A Delsarte–Yudin test of an eigenspace embedding of the Schläfli graph with all antipodes as a ground state of 1/r² on S⁵

N = 54 classical particles lie on the unit sphere in ℝ⁶, and r is the chord between two. The energy E sums 1/r² over all 1431 pairs, and E₀ is its minimum. The candidate is the vertices of the Schläfli graph, which is distance-regular with intersection array {16, 5; 1, 8}, projected on the eigenspace 4 of its adjacency matrix and normalized, together with their negatives.

Bounds are rounded outwards (lower ones down, upper ones up) after allowing for numerical error, which can move even a round value. Unlike other decimals, differences from a bound (also as percentages) use its printed value.

A vertex has 16, 10 others at graph distances 1, 2. The eigenvalue equation for the inner products t_i at distance i reads 16t₁ = 4, 1 + 10t₁ + 5t₂ = 4t₁, so they are 1/4, −1/2. Their squares sum to 9/2 over all vertices, which confirms the dimension 27/(9/2) = 6. The negatives repeat each count with the opposite sign.

With t = x·y = 1 − r²/2, a pair has f(t) = 1/(2 − 2t). The zonal polynomials of S⁵ are P₁ = t, P₂ = (6t² − 1)/5, P₃ = (8t³ − 3t)/5, P₄ = (80t⁴ − 48t² + 3)/35, P₅ = (24t⁵ − 20t³ + 3t)/7, P₆ = (112t⁶ − 120t⁴ + 30t² − 1)/21, … Decimals are calculated from unrounded values, and then rounded.
t | partners n | f | P₂ | P₃ | P₄ | P₅
−1 | 1 | 1/4 | 1 | −1 | 1 | −1
−1/2 | 10 | 1/3 | 1/10 | 1/10 | −4/35 | 1/28
−1/4 | 16 | 2/5 | −1/8 | 1/8 | 1/112 | −59/896
1/4 | 16 | 2/3 | −1/8 | −1/8 | 1/112 | 59/896
1/2 | 10 | 1 | 1/10 | −1/10 | −4/35 | −1/28
So E/N = ½ Σ n f = 613/40. The candidate's structure factors S_k = 1 + Σ n P_k are S₁ = 0, S₂ = 0, S₃ = 0, S₄ = 0, S₅ = 0, S₆ = 27/8, so it's a 5-design. Any configuration's S_k are sums of squares, and for h = Σ c_k P_k,
2E/N = 54c₀ − h(1) + Σ n (f − h) + Σ_(k≥1) c_k S_k.
A bound needs h ≤ f and c₁, c₂, … ≥ 0.

In an ideal 5-design, the 53 partners would have Σt = −1, Σt² = 8, Σt³ = −1, Σt⁴ = 19/8, Σt⁵ = −1. Gauss quadrature puts them at the roots of 72t³ + 40t² − 17t − 5, that is at −0.7472, −0.2238, 0.4154, with weights 5.37, 26.25, 21.39. Let h touch f nearby. The divided differences of f at −3/4, −3/4, −1/5, −1/5, 2/5, 2/5 are
order 0: 2/7, 2/7, 5/12, 5/12, 5/6, 5/6
order 1: 8/49, 5/21, 25/72, 25/36, 25/18
order 2: 20/147, 25/126, 125/216, 125/108
order 3: 50/441, 125/378, 625/648
order 4: 250/1323, 625/1134
order 5: 1250/3969
Newton's products expand as
t + 3/4 = 3/4 + P₁
(t + 3/4)² = 35/48 + (3/2) P₁ + (5/6) P₂
(t + 3/4)²(t + 1/5) = 19/48 + (99/80) P₁ + (17/12) P₂ + (5/8) P₃
(t + 3/4)²(t + 1/5)² = 137/480 + (399/400) P₁ + (721/480) P₂ + (19/16) P₃ + (7/16) P₄
(t + 3/4)²(t + 1/5)²(t − 2/5) = 5/96 + (4191/16000) P₁ + (44/75) P₂ + (1531/1920) P₃ + (21/32) P₄ + (7/24) P₅
So h = 59305/95256 + (65929/84672) P₁ + (141475/190512) P₂ + (416375/762048) P₃ + (125/432) P₄ + (625/6804) P₅. The slack f − h = (1250/3969)(t + 3/4)²(t + 1/5)²(t − 2/5)²/(1 − t) is nonnegative on [−1, 1). Hence E₀/N ≥ (54c₀ − h(1))/2 = (54 × 59305/95256 − 43/14)/2, and
15.2740 ≤ E₀/N ≤ 15.3250.

These bounds differ by 0.0510, which is 2.2% of the 2.34 saved over random positions. Of the slack, 12.1% comes from t = −1, 9.4% from t = −1/2, 1.0% from t = −1/4, 30.1% from t = 1/4 and 47.4% from t = 1/2. The candidate is not a ground state: numerical descent reaches a verified E/N ≤ 15.3071, which is below the candidate's E/N by 0.0179, or 35% of the gap. So 15.2740 ≤ E₀/N ≤ 15.3071.

Lower degrees give 13.0 (degree 1, contacts at −0.019), 14.1 (degree 2, contacts at −1, 0.135), 15.04 (degree 3, contacts at −0.443, 0.336) and 15.224 (degree 4, contacts at −1, −0.32, 0.391).